An image state above a polarizable sheet in a pressing field

A sheet with screening length r₀ = 100 gives v = 0.25/z − 0.25∫₀^∞ e^(−t) dt/(z + 50t). In atomic units H = −½ d²/dz² + V on the continuum z > 0, with a hard wall at 0 and V = −v + 0.001z. Enclose E, the second level.

Bounds are rounded outwards (lower ones down, upper ones up), and coefficients so as to raise the parabola. Gaps and percentages come from the printed numbers.

Near 0, v ≈ 0.25/z − 0.005 ln(28.07/z), and far out v ≈ 12.5/z² − 1250/z³. Since V ≥ −0.25/z, the Coulomb level with one node, n = 2, gives E ≥ −0.25²/(2·2²) = −1/128. V is concave in z², so it lies below the parabola −0.00205 + 0.000037z² that touches at z = 20. Its frequency is ω = √0.000074, so E ≤ −0.00205 + 3.5ω ≤ 0.02806.

Some values, each from the unrounded v:
z | z·v | V | parabola
0.5 | 0.240 | −0.479 | −0.00204
2 | 0.222 | −0.109 | −0.00190
4 | 0.206 | −0.0475 | −0.00146
8 | 0.184 | −0.0150 | 3.18e-4
10 | 0.175 | −0.00753 | 0.00165
20 | 0.145 | 0.0127 | 0.0128
40 | 0.112 | 0.0372 | 0.0572
80 | 0.0790 | 0.0790 | 0.235

Temple's E ≥ ⟨H⟩ − variance/(ρ − ⟨H⟩) needs a floor ρ under all but two levels. Counting nodes in a staircase below V gives ρ = 0.032.

Lehmann's and Ritz's bounds from z (1 + (α − 0.25)z)exp(−αz), with a geometric sequence of α chosen afresh in each row. The moments (uncertified) are Ritz's, and the variance is that of the mixture with the highest Temple bound. Gaps are relative to the last ⟨v⟩.
functions | first α | ratio | ⟨z⟩ | ⟨v⟩ | variance | lower | upper | gap/⟨v⟩ | seconds, given the α
2 | 0.2 | 1.3 | 17.0 | 0.0185 | 9.6e-6 | 0.01653 | 0.01719 | 0.036 | 0.1
3 | 0.15 | 1.2 | 16.3 | 0.0191 | 9.1e-6 | 0.01675 | 0.01703 | 0.015 | 0.01
4 | 0.2 | 1.2 | 16.3 | 0.0182 | 6.2e-6 | 0.016903 | 0.016999 | 0.0053 | 0.02
6 | 0.2 | 1.2 | 16.3 | 0.0182 | 5.8e-8 | 0.0169384 | 0.0169411 | 1.5e-4 | 0.02
9 | 0.2 | 1.2 | 16.3 | 0.0182 | 7.3e-9 | 0.01694054 | 0.01694075 | 1.2e-5 | 0.03
13 | 0.09 | 1.2 | 16.3 | 0.0182 | 6.9e-10 | 0.016940647 | 0.016940693 | 2.5e-6 | 0.04
18 | 0.1 | 1.2 | 16.3 | 0.0182 | 2.3e-11 | 0.0169406908 | 0.0169406924 | 8.8e-8 | 0.07

So 0.0169406908 ≤ E ≤ 0.0169406924. Half of the variance comes from z < 7.8 with two functions, and from z < 0.071 with 18. Relative to ⟨v⟩, the earlier lower bound falls short of the best upper one by 136% (Coulomb).

Varying the pressing field:
the pressing field | parabola | lower | upper
0.00035 | 0.013003 | 0.005295 | 0.005297
0.0007 | 0.02166 | 0.011872 | 0.011874
0.001 | 0.02806 | 0.016940 | 0.016941
0.0014 | 0.03576 | 0.023176 | 0.023178
0.0028 | 0.05869 | 0.042263 | 0.042265